Two protons and six neutrons in the 0f7/2 shell with a Gaussian force: bounds on the lowest I = 3, T = 2 level

Two protons and six neutrons occupy one j = 7/2 orbit, a finite basis of 16 states, as in the simplest model of ⁴⁸Ti on a ⁴⁰Ca core. In MeV,
H = −2 n₀ − 1.92 n₁ − 1.78 n₂ − 1.63 n₃ − 1.51 n₄ − 1.45 n₅ − 1.5 n₆ − 1.79 n₇,
where n_J counts the pairs of angular momentum J = 0, …, 7 (isospin 1 for even J, 0 for odd). The pair energies come, scaled and rounded, from an attraction ∝ exp(−r²/μ²) that is the same in all partial waves, with μ = 2 in units of the oscillator length. Bound E, the lowest of the six levels with total spin I = 3 and isospin T = 2.

Bounds are rounded outwards (lower ones down, upper ones up), and the certificate's collected terms down. Gaps and percentages come from the printed numbers.

⟨H⟩ depends only on the mean n_J ≥ 0, so minimizing it under any conditions that every state obeys bounds E from below. There are 8·7/2 = 28 pairs, so E ≥ 28·(−2) = −56. Written as a sum over pairs, T² fixes Y = n₀ + n₂ + n₄ + n₆ at T(T + 1)/2 + 3·8·6/8 = 21. Likewise I² fixes X = 2 n₁ + 6 n₂ + 12 n₃ + 20 n₄ + 30 n₅ + 42 n₆ + 56 n₇ at I(I + 1) + 8·6·j(j + 1) = 12 + 756 = 768. These sum rules give −50.054, at n₀ = 253/21, n₆ = 188/21 and n₇ = 7.

The square of the rank-k multipole operator (k = 2, …, 7) can't be negative. Recoupled into pairs, it is G_k = 8 + 2 Σ R_k(J) n_J ≥ 0, with R_k(J) = −8(−1)^J{7/2 7/2 J; 7/2 7/2 k} (a 6j symbol). The isovector one (k ≥ 1) is G′_k = 24 + 2 (Σ_(J even) − 3 Σ_(J odd)) R_k(J) n_J ≥ 0. The SO(5) quasi-spin Casimir gives n₀ = [(8 − v)(14 − v)/4 + t(t + 1) − 6]/8 at seniority v and reduced isospin t. State counting allows (v, t) = (4, 1) and (4, 0), with n₀ = 3/4 and 1/2, so 1/2 ≤ n₀ ≤ 3/4.

Of these 15 inequalities the minimum violates eight. Each step imposes the violated one that raises the bound most. Only the closest runners-up are named, and bounds come from the unrounded minima.
1. G₇ = 8 − (12870 n₀ − 10010 n₁ + 6006 n₂ − 2730 n₃ + 910 n₄ − 210 n₅ + 30 n₆ − 2 n₇)/6435 is −16.1 there. Imposing G₇ ≥ 0 gives E ≥ −48.046, at n₀ ≈ 7.013, n₁ ≈ 3.916, n₆ ≈ 13.987 and n₇ ≈ 3.084. In its place, n₀ ≤ 3/4 would give −48.096, G₃ (which was −22) would give −48.174 and G′₃ (which was −18) would give −48.555.
2. G₃ = 8 − (462 n₀ + 286 n₁ + 22 n₂ − 186 n₃ − 202 n₄ + 6 n₅ + 238 n₆ − 98 n₇)/231 is −24.0 there. Imposing G₃ ≥ 0 gives E ≥ −47.268, at n₁ = 145/96, n₂ ≈ 10.80, n₄ ≈ 1.61, n₆ ≈ 8.58 and n₇ = 527/96. In its place, n₀ ≤ 3/4 would give −47.522, G′₇ (which was −8.4) would give −47.682 and G₅ (which was −9.8) would give −47.837.
3. G′₁ = 24 − (126 n₀ − 354 n₁ + 102 n₂ − 234 n₃ + 46 n₄ − 18 n₅ − 42 n₆ + 294 n₇)/63 is −6.1 there. Imposing G′₁ ≥ 0 gives E ≥ −46.975, at n₁ ≈ 1.95, n₂ ≈ 9.52, n₄ ≈ 2.63, n₆ ≈ 8.85 and n₇ ≈ 5.05. In its place, G₆ (which was −1.7) would give −47.184.
4. G₆ = 8 + (858 n₀ − 286 n₁ − 286 n₂ + 442 n₃ − 286 n₄ + 106 n₅ − 22 n₆ + 2 n₇)/429 is −1.83 there. Imposing G₆ ≥ 0 gives E ≥ −46.920, at n₁ = 36/31, n₂ ≈ 10.29, n₃ ≈ 0.973, n₄ ≈ 1.37, n₆ ≈ 9.34 and n₇ ≈ 4.87. In its place, n₀ ≥ 1/2 would give −46.937.
5. G₄ = 8 + (1386 n₀ + 506 n₁ − 462 n₂ − 606 n₃ + 154 n₄ + 618 n₅ − 462 n₆ + 98 n₇)/693 is −4.10 there. Imposing G₄ ≥ 0 gives E ≥ −46.918, at n₀ ≈ 0.552, n₁ ≈ 1.73, n₂ ≈ 8.56, n₃ ≈ 0.269, n₄ ≈ 3.14, n₆ ≈ 8.75 and n₇ ≈ 5.00. In its place, n₀ ≥ 1/2 would give −46.918.
Now all 15 hold, and G₇ is no longer tight. For a certificate, subtract the conditions with rounded multipliers, collect terms, and give all 28 pairs the lowest coefficient:
H ≥ H − 0.126 G₃ − 0.04871 G′₁ − 0.03061 G₆ − 0.0005467 G₄ − 0.3196 (Y − 21) − 0.007433 (X − 768)
≥ 9.99385 − 2.03250 n₀ − 2.03257 n₁ − 2.03257 n₂ − 2.03264 n₃ − 2.03260 n₄ − 1.69169 n₅ − 2.03251 n₆ − 2.03261 n₇
≥ 9.99385 − 28·2.03264 ≥ −46.921. The unrounded certificate, which isn't printed, proves the stronger −46.918.
Leaving out one group at a time, the linear program falls to −47.192 without the odd-rank G_k, to −47.184 without the G′_k and to −46.937 without the even-rank G_k, and can spare seniority.

Trial states in this sector bound E from above. The best I = 3, T = 2 vector in 56 determinants (20 ms), with n_J ≈ 0.75, 0.80, 5.45, 1.31, 6.18, 1.59, 8.61, 3.30, gives E ≤ −45.346. (A state of greatest G₂ does as well, to three decimals.) The best vector's excess of 1.575 MeV over −46.921 comes from the certificate's terms (multiplier times value in the unrounded state), led by 0.34095·1.59 for n₅ (34%), 0.126·3.93 for G₃ (31%), 0.04871·9.32 for G′₁ (29%) and 0.03061·2.52 for G₆ (5%). The other 1% is rounding and smaller terms.

For O of the form a†a†a† (T1) or a†a†a (T2), the three-body terms of O†O + OO† ≥ 0 cancel, which leaves 37 matrix conditions on the n_J, of size ≤ 8. Step 5 violates 19, above all T2 at rank 9/2 and isospin 1/2. That one implies 67 n₀ + 13 n₁ − 31 n₂ + 138 n₃ − 3 n₄ + 75 n₅ + 10 n₆ − 44 n₇ ≥ 0, where step 5 has −311, and this cut alone gives −46.211. With all 37, a minimum (uncertified) has n_J ≈ 0.75, 0.94, 6.44, 1.24, 5.00, 1.05, 8.81, 3.77.
conditions | E ≥ | gap | time
sum rules | −50.054 | 679% | <1 ms
linear program | −46.918 | 227% | 2 ms
+ T1 | −45.948 | 87% | 20 ms
+ T2 | −45.825 | 69% | 40 ms
Gaps to the upper bound are shares of the 0.693 MeV of binding below −44.653, the mean energy of all T = 2 states. So −45.825 ≤ E ≤ −45.346 MeV, with the lower bound from the T2 row, whose own certificate isn't printed.

Nearby spins have these numbers of levels, two lower bounds and upper bound.
I | levels | linear program | + T1, T2 | E ≤
0 | 3 | −47.007 | −46.060 | −45.877
1 | 2 | −46.992 | −45.862 | −45.132
2 | 8 | −46.963 | −46.011 | −45.695
3 | 6 | −46.918 | −45.825 | −45.346
4 | 10 | −46.859 | −45.933 | −45.486
5 | 7 | −46.784 | −45.836 | −45.052
6 | 9 | −46.695 | −45.752 | −45.349
7 | 5 | −46.590 | −45.524 | −44.899
The lowest T = 2 level lies at or below −45.877. Run on all 13 possible spins, listed or not, the linear program leaves I ≤ 11 for it, the least bound among the rest being −45.738 at I = 12. Adding T1 and T2 leaves I = 0, 2 or 4, the least bound among the rest being −45.862 at I = 1.